Stretching zero-point energy of dichloro(difluoromethyl)silane

Consider the 7 bonds of dichloro(difluoromethyl)silane (SMILES FC(F)[SiH](Cl)Cl), with the dihedral H–Si–C–H near 180°, leaving out all other motion: 1 and 2 are Si–Cl (2.064 Å, a = 1.49 Å⁻¹); 3 is C–Si (1.921 Å, a = 1.51 Å⁻¹); 4 and 5 are C–F (1.366 Å, a = 2.07 Å⁻¹); 6 is Si–H (1.478 Å, a = 1.48 Å⁻¹); 7 is C–H (1.106 Å, a = 1.97 Å⁻¹). With Δrᵢ a bond's extension and aᵢ its Morse parameter, let xᵢ = aᵢΔrᵢ ∈ ℝ, pᵢ = −i∂/∂xᵢ and yᵢ = 1 − exp(−xᵢ). Wilson's kinetic matrix and B3LYP/def2-SVP force constants, rounded and without couplings under 0.4%, give symmetric matrices g and f. In cm⁻¹, H = p·gp + y·fy, with

p·gp = 2.41(p₁² + p₂²) + 4.58p₃² + 9.82(p₄² + p₅²) + 38p₆² + 70.4p₇² − 0.93p₁p₂ − 0.84(p₁p₃ + p₂p₃) − 0.91(p₁p₆ + p₂p₆) − 2.8(p₃p₄ + p₃p₅) − 0.94p₃p₆ − 3.5p₃p₇ − 3.8p₄p₅ − 3.6(p₄p₇ + p₅p₇),
y·fy = 33900(y₁² + y₂²) + 29200y₃² + 34400(y₄² + y₅²) + 34700y₆² + 33300y₇² + 3100y₁y₂ + 520(y₁y₃ + y₂y₃) + 1000(y₁y₄ + y₂y₅) + 1100(y₁y₅ + y₂y₄) + 550(y₁y₆ + y₂y₆) + 320(y₁y₇ + y₂y₇) + 4100(y₃y₄ + y₃y₅) + 780y₃y₇ + 9000y₄y₅ + 620(y₄y₆ + y₅y₆) + 2600(y₄y₇ + y₅y₇).

Bound its lowest eigenvalue E. All claims are about this model, not about experiment.

Bounds, including any figure marked "at least", are rounded outwards (lower ones down, upper ones up); within lower bounds, ε and d·η/2 are rounded up, and the bonds' energies down. The percentages below come from the printed numbers.

Uncoupled, each bond would be a Morse oscillator with energy √(gᵢᵢfᵢᵢ) − gᵢᵢ/4, in all 2·285.228 + 364.554 + 2·578.758 + 1138.803 + 1513.517 = 4744.846. Since |2gᵢⱼpᵢpⱼ| ≤ ε(gᵢᵢpᵢ² + gⱼⱼpⱼ²) for ε = |gᵢⱼ|/√(gᵢᵢgⱼⱼ), and likewise for f, paying for the cross terms leaves the shares (0.632, 0.632, 0.194, 0.528, 0.528, 0.868, 0.764) of the gᵢᵢ and (0.899, 0.899, 0.839, 0.724, 0.724, 0.964, 0.899) of the fᵢᵢ. So E ≥ 2·215.06 + 147.31 + 2·358.05 + 1042.15 + 1255.47 = 3591.15, and with one quantum in bond 3 the next level is at least 3884.45.

Completing a square with any vector field F(x) gives p·gp ≥ div F − F·g⁻¹F. Take F = N(y − η) for a matrix N with diagonal d, so that div F = Σdᵢ(1 − yᵢ), and put η = f⁻¹d/2. What remains is a quadratic form, and

E ≥ tr N − d·η/2 whenever f − Nᵀg⁻¹N ⪰ 0.

For N = diag(223.2, 223.2, 192, 470.3, 470.3, 1107.3, 1427.8) that matrix has the pivots 11700, 10800, 18400, 8400, 7570, 1320, 9.32, and E ≥ 4114.1 − 26.95. The choice N = √(gf) makes the matrix vanish. Its trace is half the sum of the harmonic frequencies 498.5, 609.9, 689.1, 1117.2, 1183.9, 2296.7, 3058.7, which before their rounding is at least 4727.08. It has d = (282.33, 282.33, 349.88, 567.56, 567.56, 1148.10, 1529.32) and η = (0.00354, 0.00354, 0.00478, 0.00607, 0.00607, 0.0164, 0.0224), whose unrounded values give d·η/2 ≤ 31.81.

From above, take the product of exp(−bᵢ(1 − mᵢ)xᵢ + bᵢyᵢ), with b = (118.6, 118.6, 79.85, 59.19, 59.19, 30.22, 21.75) and means ⟨y⟩ = m = (0.00358, 0.00358, 0.00502, 0.00623, 0.00623, 0.0164, 0.0224). Its energy is 2357.58 (kinetic) + 2357.37 (variances) + 32.13 (m·fm). Ritz's method multiplies it by polynomials in y. Each distance below is to the best opposite bound, 4695.27 or 4695.43, relative to the anharmonic correction 31.81.

method | bound | distance | time
N diagonal | ≥ 4087.15 | 1910% | 50 ms
N on bonds that meet (31 entries) | ≥ 4689.9 | 17% | 60 ms
N full (49 entries) | ≥ 4695.27 | 0.50% | 40 ms
degree 0 (1 function) | ≤ 4747.1 | 163% | 50 ms
degree 2 (36 functions) | ≤ 4698.6 | 10% | 70 ms
degree 4 (330 functions) | ≤ 4695.63 | 1.1% | 80 ms
degree 6 (1716 functions) | ≤ 4695.45 | 0.57% | 100 ms
degree 8 (6435 functions) | ≤ 4695.43 | 0.50% | 400 ms

Temple's inequality cannot start, since 3884.45 is 811 below the trial energy. So 4695.27 ≤ E ≤ 4695.43 for dichloro(difluoromethyl)silane, and the uncoupled value is too high by at least 49.

Forcing some entries of N to zero, and maximizing its trace again, shows what the 5 kinds of pair with the largest |NᵢⱼNⱼᵢ| are worth; the loss is the fall in the lower bound. Couplings are relative to the geometric mean of the diagonal, and the correlation of the y's is the Ritz state's.

pairs | bonds | in g | in f | correlation | loss
(3,4) (3,5) | C–Si, C–F | −0.209 | 0.065 | −0.135 | 120
(4,5) | C–F, C–F | −0.193 | 0.131 | −0.162 | 45
(3,7) | C–Si, C–H | −0.097 | 0.013 | −0.042 | 60
(1,2) | Si–Cl, Si–Cl | −0.193 | 0.046 | −0.124 | 44
(1,3) (2,3) | Si–Cl, C–Si | −0.126 | 0.008 | −0.071 | 58

For other masses, recalculate the full N, and the Ritz value at degree 8 with b and m adapted to the new g. A deuteron on bond 6 makes g₆₆ = 19.69 and 4377.30 ≤ E ≤ 4377.47. A deuteron on bond 7 makes g₇₇ = 37.97 and 4292.17 ≤ E ≤ 4292.34. In this model deuterium therefore prefers bond 7 (C–H), by at least 84 cm⁻¹.

Gaps and ratios use the printed bounds unless stated. Intermediate decimals and uncertified values are each rounded from full precision. The final lower bound is that of the full N, kept to eight decimals.